A one-dimensional cluster A₂B with contact forces

The real line holds two bosons A of mass 1 and one particle B of mass 2. H = Σpᵢ²/2mᵢ + Σgᵢⱼδ(xᵢ − xⱼ) over three pairs (ħ = 1), where g(AA) = −1 and g(AB) = −1. Is A₂B stable, and where is the bottom E of its spectrum?

Decimal bounds, including those on the margin of stability, are rounded outwards (lower ones down, upper ones up). Percentages come from the printed bounds.

A pair of reduced mass μ has the cusp exp(−κ|x|), with κ = −μg: κ(AA) = 1 × 1/2 = 1/2 and κ(AB) = 1 × 2/3 = 2/3. So A₂ is bound at −½ × 1/2 × 1 = −1/4 and AB is bound at −½ × 2/3 × 1 = −1/3.

Hall–Post: the internal kinetic energy is the sum of the pairs' relative ones with weights (mᵢ + mⱼ)/4, and each weight divides that pair's energy. That gives E ≥ −(1/4)/(1/2) − 2 × (1/3)/(3/4) = −25/18 ≥ −1.38889.

Barta: E is at least the least Hψ/ψ of any positive ψ. The product ψ of the three cusps cancels every δ, and decays in each gap at the rate a = Σκ of the pairs spanning it. With vᵢ = −∂ᵢ ln ψ/mᵢ, the two orderings up to reflection have
ordering | a | v | Hψ/ψ = −Σ½mv² | probability
AAB | 7/6, 4/3 | −7/6, −1/6, 2/3 | −49/72 − 1/72 − 4/9 = −41/36 | 7/11
ABA | 7/6, 7/6 | −7/6, 0, 7/6 | −49/72 − 49/72 = −49/36 | 4/11
The least value, in ABA, proves E ≥ −49/36 ≥ −1.36112. The probabilities go as 1/Πa, halved for ABA with no separate mirror image, and averaging gives E ≤ −161/132 ≤ −1.21969.

The v need not be a gradient. Squaring ∂ᵢ + mᵢvᵢ proves E ≥ −max Σ½mv² whenever the separation speeds of two neighbours, before and after their exchange, add up to at least −2g: 2 for AA and 2 for AB. The optimum rounds to this, with v reversed and negated in mirror images.
ordering | v | Σ½mv²
AAB | −1.2, −0.2, 0.69 | 1.2161
ABA | −1.11, 0, 1.11 | 1.2321
In AAB, for instance, AA has 2 × 1 = 2 and AB has 0.89 + 1.11 = 2 with ABA. Hence E ≥ −1.2321.

For an upper bound, let the rate in a gap depend freely on the two groups that it separates: a = 1.2 for A–AB and 1.4 for B–A₂.
ordering | probability | v | Σ½mv² | contacts Σga
AAB | 0.6316 | −1.2, −0.2, 0.7 | 1.230 | −1.2 − 1.4 = −2.6
ABA | 0.3684 | −1.2, 0, 1.2 | 1.440 | −1.2 − 1.2 = −2.4
The unrounded entries give E ≤ −1.21894, and sums of 3, 8 and 24 such functions, with identical particles told apart and then symmetrized, give −1.22093, −1.22109 and −1.22125 (0.53 s).

Against E ≤ −1.22125, relative gaps are 14% for Hall–Post, 11% for Barta and 0.082% for the unrounded v, whose bound is −1.22225 (7 ms). Uncertified, the optimum's multipliers (and the trial state) give probability 0.613 (0.622) to AAB and 0.387 (0.378) to ABA, while ⟨δ⟩ is 0.73 (0.73) for AA and 0.86 (0.86) for AB.

Thresholds are −1/3 for A + AB and −1/4 for B + A₂. So A₂B is stable, by at least 0.88791 and at most 0.88892, against A + AB.